²⁸Si in the d5/2–s1/2–d3/2 shell model with pairing and quadrupole forces

²⁸Si is modelled as six protons and six neutrons outside an inert ¹⁶O core, in the finite basis of the orbits 0d5/2, 1s1/2 and 0d3/2 at ε = 0, 0.9 and 5.1 MeV. They interact only through isovector pairing of time-reversed states, with G = 0.8 MeV (so that a J = 0 pair in one orbit gains (j + ½)G), and the force −0.4 MeV·(r₁r₂/b²)² P₂(cos θ₁₂) between distinct nucleons, for oscillator orbitals of length b. Bound the ground-state energy E, the lowest of 93,710 levels.

After allowing for any numerical error, bounds are rounded outwards (lower ones down, upper ones up). Gaps come from the printed numbers, and each set of other percentages is rounded to sum to 100%, counting any unlisted rest.

Diagonal elements of the interaction V, in MeV:
d5/2–d5/2, J = 0…5: −3.52, −0.74, −0.11, 0.46, 0.56, −0.40
d5/2–s1/2, J = 2, 3: 0.16, −0.80 (T = 0) and −0.16, 0.80 (T = 1)
d5/2–d3/2, J = 1…4: −0.87, 0.30, 0.43, −0.40 (T = 0) and −0.70, −0.08, 0.80, −0.16 (T = 1)
s1/2–s1/2, J = 0, 1: −0.80, 0
s1/2–d3/2, J = 1, 2: −0.80, −0.16 (T = 0) and 0.80, 0.16 (T = 1)
d3/2–d3/2, J = 0…3: −2.58, −0.20, 0.59, −0.20
Between J = 0 pairs in d5/2, s1/2, d3/2, V ≈ [−3.52, −2.77, −2.30; −2.77, −0.80, −2.26; −2.30, −2.26, −2.58].

Average over all determinants of protons (d5/2)⁶, neutrons (d5/2)⁶. Pair counts times means of the unrounded V, isospin 0 then 1, are 21·(−0.160) + 45·0.064 for d5/2–d5/2. With Σε = 0, this centroid, which E can't exceed, is about −0.48.

H is the sum over 66 pairs of V + (ε₁ + ε₂)/11, whose lowest eigenvalues, with their (J, T), are at least −7.054 (0, 1), −2.342 (1, 0), −1.736 (3, 0) and −1.586 (2, 1). So E ≥ 66·(−7.054) ≥ −465.57. By Yang's bound one pair state holds at most 12·14/(2·24) = 7/2 pairs, so filling the multiplets gives E ≥ (21/2)·(−7.054) + (21/2)·(−2.342) + (49/2)·(−1.736) + (41/2)·(−1.586) ≥ −173.71.

Minimizing ⟨H⟩ over two-body density matrices that obey necessary conditions gives a lower bound. Coupled to good angular momentum, the matrix has 63 entries. D, Q and G require ⟨O†O⟩ ≥ 0 for O = aa, a†a† and a†a, and T1 and T2 require ⟨O†O + OO†⟩ ≥ 0 for a†a†a† and a†a†a, in blocks labelled by the rank and isospin of O. Where a row's optimum clearly violates a block not yet imposed, one is named.
conditions | blocks, largest size | E ≥ | gap | violated eigenvalue | time
D | 10, 5 | −465.54 | 2781% | G(1, 0): −7.1 | 30 ms
DQ | 20, 5 | −459.61 | 2745% | G(1, 0): −5.0 | 50 ms
DG | 22, 8 | −37.94 | 132% | Q(3, 0): −0.060 | 80 ms
DQG | 32, 8 | −37.18 | 127% | T1(1/2, 1/2): −0.45 | 90 ms
+T1 | 45, 22 | −25.18 | 53% | T2(5/2, 1/2): −0.11 | 0.2 s
+T2 | 60, 66 | −19.29 | 17% | – | 1 s
From above, Hartree–Fock (0.1 s) gives −7.77 and diagonalization (93,710 states, 8 s) gives −16.62. So −19.29 ≤ E ≤ −16.62 MeV, with the lower bound from the +T2 row, whose own certificate isn't printed. Gaps to that upper bound are shares of 16.14 MeV, the trial state's gain below the centroid.

In the trial state, the DQG certificate's squares make up its gap of 20.56 MeV (G 57%, D 23%, Q 20%). Of its 12 G blocks, these matter most. Listed, from unrounded values, are the lowest eigenvalue at the DQ optimum, the MeV lost if the block is dropped, its squares' value in the trial state, and the main transitions in its leading square.
block | eigenvalue | loss | value | transitions
(1, 0) | −5.00 | 14 | 1.39 | 58% d5/2→d5/2, 36% d3/2→d3/2
(0, 1) | 2.33 | 7.4 | 0.23 | 39% d5/2→d5/2, 33% s1/2→s1/2, 28% d3/2→d3/2
(3, 0) | −5.00 | 3.1 | 0.93 | 43% s1/2→d5/2, 42% d5/2→s1/2, 9% d5/2→d5/2
(1, 1) | −1.33 | 2.8 | 4.01 | 48% d3/2→d5/2, 18% d5/2→d5/2, 14% s1/2→s1/2
(2, 0) | −5.00 | 2.5 | 1.33 | 25% d3/2→s1/2, 23% s1/2→d3/2, 16% d5/2→s1/2
(2, 1) | −1.33 | 0.59 | 1.81 | 39% d3/2→s1/2, 35% s1/2→d5/2, 12% d3/2→d5/2
(3, 1) | −1.33 | 0.41 | 1.96 | 42% s1/2→d5/2, 40% d5/2→s1/2, 11% d5/2→d5/2
(4, 0) | −5.00 | 0.0086 | 0.06 | 76% d3/2→d5/2, 22% d5/2→d3/2

The orbits' occupations (uncertified), and the number of pairs in the fullest J = 0 isotriplet, with I the total spin:
optimum | d5/2 | s1/2 | d3/2 | pairs | ⟨I²⟩
DQ | 6.00 | 2.00 | 4.00 | 66.00 | −690.0
DQG | 6.23 | 2.03 | 3.73 | 4.42 | 0.0
+T1 | 7.84 | 1.98 | 2.17 | 4.27 | 0.0
+T2 | 8.09 | 2.07 | 1.84 | 3.47 | 1.8
Hartree–Fock | 7.95 | 2.59 | 1.46 | 1.83 | 19.1
diagonalization | 7.96 | 2.30 | 1.75 | 3.48 | 0

With ⟨H⟩ ≤ −16.62 added, the last rung proves that the lowest state has, on average, 6.25 to 9.73 nucleons in d5/2, 0.60 to 3.48 in s1/2 and 0.57 to 3.40 in d3/2. So d5/2 holds at least 2.27 fewer than the 12 of simple filling.